The ground-state spin of Cr₄Ni₃ as a 7-site fragment of the face-centred cubic lattice

Sites 1, 3, 5 are Ni²⁺ (s = 1); sites 2, 4, 6, 7 are Cr³⁺ (s = 3/2). H = Σ J Sᵢ·Sⱼ over 13 bonds (model values, cm⁻¹):
J = 8 on 2–6, 4–6, 4–7, 6–7
J = 4 on 1–3, 1–5, 3–5
J = −4 on 2–3, 2–5, 3–4, 3–6, 3–7, 5–6
Without diagonalizing, which total spin from 0 to 9 has the least energy E(S)? M is the total Sᶻ.

Bounds are rounded outwards (lower ones down, upper ones up) unless marked “about”. Differences and the percentage come from the printed bounds.

Lieb–Mattis fails on the loop 1–3–5–1, with its 3 antiferromagnetic bonds. A best collinear state turns 5, 6 down and frustrates 1–3, 2–5, 3–6, 4–7, for an energy −120 + 2×34 = −52 and |M| = 4. Others tie with it at |M| = 2.

S(A) sums the spins on the sites A, and a ⊗ b → c gives the sizes of two spins and of their sum. In a coupled state Sᵢ acts as gᵢS(A) (projection theorem), with g = 1 at first. Joining A to B adds the energy K times the product S(A)·S(B), where K = Σ J gᵢgⱼ over the bonds between them:
  S₁ with S₅, 1 ⊗ 1 → 1: product (2 − 2 − 2)/2 = −1, K = 4, energy −4; g scales by 1/2 and 1/2.
  S₄ with S₇, 3/2 ⊗ 3/2 → 1: product (2 − 3.75 − 3.75)/2 = −2.75, K = 8, energy −22; g scales by 1/2 and 1/2.
  S₂ with S(4,7), 3/2 ⊗ 1 → 5/2: product (8.75 − 3.75 − 2)/2 = 1.5, K = 0, energy 0; g scales by (3.75 + 1.5)/8.75 = 3/5 and 2/5.
  S(2,4,7) with S₆, 5/2 ⊗ 3/2 → 1: product (2 − 8.75 − 3.75)/2 = −5.25, K = 8×(3/5) + 2×8×(1/5) = 8, energy −42; g scales by (8.75 − 5.25)/2 = 7/4 and −3/4.
  S(2,4,6,7) with S₃, 1 ⊗ 1 → 2: product (6 − 2 − 2)/2 = 1, K = −4×(21/20) − 2×4×(7/20) − 4×(−3/4) = −4, energy −4; g scales by 1/2 and 1/2.
  S(1,5) with S(2,3,4,6,7), 1 ⊗ 2 → 1: product (2 − 2 − 6)/2 = −3, K = 2×4×(1/2)×(1/2) − 4×(1/2)×(21/40) − 4×(−3/8)×(1/2) = 1.7, energy −5.1.
So min E ≤ −2×4 − 22 − 42 − 5.1 = −77.1, with S = 1. A matrix-product state certifies E(1) ≤ −78.657. Any sector with a lower bound above that is out.

Split H − 36.3M into solvable pieces, whose minima add up to a lower bound. M′ is a piece's own M:
  −4 S₂·S₃ is least at 3/2 ⊗ 1 → 5/2: 4×(−1.5) = −6
  −4 S₂·S₅ − 9.5M′ is least at 3/2 ⊗ 1 → 5/2: 4×(−1.5) − 9.5×(5/2) = −29.75
  −4 S₃·S₄ is least at 1 ⊗ 3/2 → 5/2: 4×(−1.5) = −6; likewise S₃·S₇
  −4 S₃·S₆ is least at 1 ⊗ 3/2 → 5/2: 4×(−1.5) = −6
  4.2 S₄·S₇ − 12.6M′ is least at 3/2 ⊗ 3/2 → 2: 4.2×(−0.75) − 12.6×2 = −28.35
  −4 S₅·S₆ is least at 1 ⊗ 3/2 → 5/2: 4×(−1.5) = −6
  3.8 S₆·S(2,4) − 12.6M′ is least at 3/2 ⊗ 3 → 5/2: 3.8×(−3.5) − 12.6×(5/2) = −44.8; likewise S₆·S(2,7)
  0.4 S₆·S(2,4,7) − 1.6M′ is least at 3/2 ⊗ 9/2 → 3: 0.4×(−8.25) − 1.6×3 = −8.1
  2 S(1,3,5)² − 26.8M′ is least at spin 3: 2×12 − 26.8×3 = −56.4
  1.9 S(4,6,7)² − 9.5M′ is least at spin 3/2: 1.9×3.75 − 9.5×(3/2) = −7.125
Bonds in several pieces get their full J: 2×3.8 + 0.4 = 8 on 2–6, 4–6; 4.2 + 3.8 = 8 on 4–7 (and bonds equivalent by symmetry). The pieces' fields total 26.8 on 1, 3; 2×12.6 + 9.5 + 1.6 = 36.3 on 2, 4, 6, 7; 26.8 + 9.5 = 36.3 on 5. The field missing on single spins costs at most 2×9.5×1 = 19. Subtract the squares' s(s+1) terms, 33.375. The sum is −6 − 29.75 − 2×6 − 6 − 28.35 − 6 − 2×44.8 − 8.1 − 56.4 − 7.125 − 19 − 33.375 = −301.7, so at M = S, E(S) ≥ −301.7 + 36.3S. That reaches −78.657 at S ≈ 6.14, and excludes S ≥ 7.

A moment bound minimizes ⟨H⟩ requiring only ⟨O†O⟩ ≥ 0 for spin polynomials O of a given degree (at degree 3, scalars and vectors on connected sites), and that S² acts as S(S+1) in the moments used. Optimality adds two facts about a sector's lowest state: ⟨[H, Sᵢ·Sⱼ×Sₖ]⟩ = 0, and ⟨[O, [H, O]]⟩ ≥ 0 for O = Σ c Sᵢ·Sⱼ. Certified bounds on E(S) (costs are for S = 1), with a dash where one wasn't run:
S | multiplets | degree 1 (16 moments, <0.1 s) ≥ | degree 2 (167, <0.1 s) ≥ | + optimality (167, 0.1 s) ≥ | + degree 3 (828, 2 s) ≥ | trial ≤
0 | 63 | −89.909 | −75.654 | −75.597 | −75.008 | −74.952
1 | 168 | −98.689 | −79.419 | −79.270 | −78.671 | −78.657
2 | 220 | −101.305 | −80.034 | −79.862 | −78.589 | −78.280
3 | 213 | −100.904 | −77.501 | – | – | −77.105
4 | 165 | −97.494 | −71.101 | – | – | –
5 | 104 | −91.249 | −61.981 | – | – | –
6 | 53 | −82.282 | −49.850 | – | – | –
At S = 0 the degree 3 minimization didn't converge, so that bound holds but may be needlessly low.
The spins not listed are already excluded.

Degree 1 removes none; degree 2 removes S = 0 and 3 to 6; optimality removes none; degree 3 removes S = 2. E(1) is enclosed to 0.014 cm⁻¹ (0.018% of 78.657). So the ground state has S = 1, and not the collinear 2 or 4. The lowest level of another spin lies between −78.589 + 78.657 = 0.068 and −78.28 + 78.671 = 0.391 cm⁻¹ higher. In H − hM, no higher spin crosses before h = 0.068 cm⁻¹, about 0.073 T at g = 2 (0.9337 cm⁻¹ per tesla).

Uncertified mean ⟨Sᶻᵢ⟩ at M = S = 1 in the last relaxation (trial state in brackets): −0.36 (−0.36) on {1}, 0.94 (0.94) on {2}, 0.51 (0.51) on {3}, 0.29 (0.29) on {4,7}, −0.03 (−0.03) on {5}, −0.65 (−0.65) on {6}. Over all sites they add up to M, apart from rounding.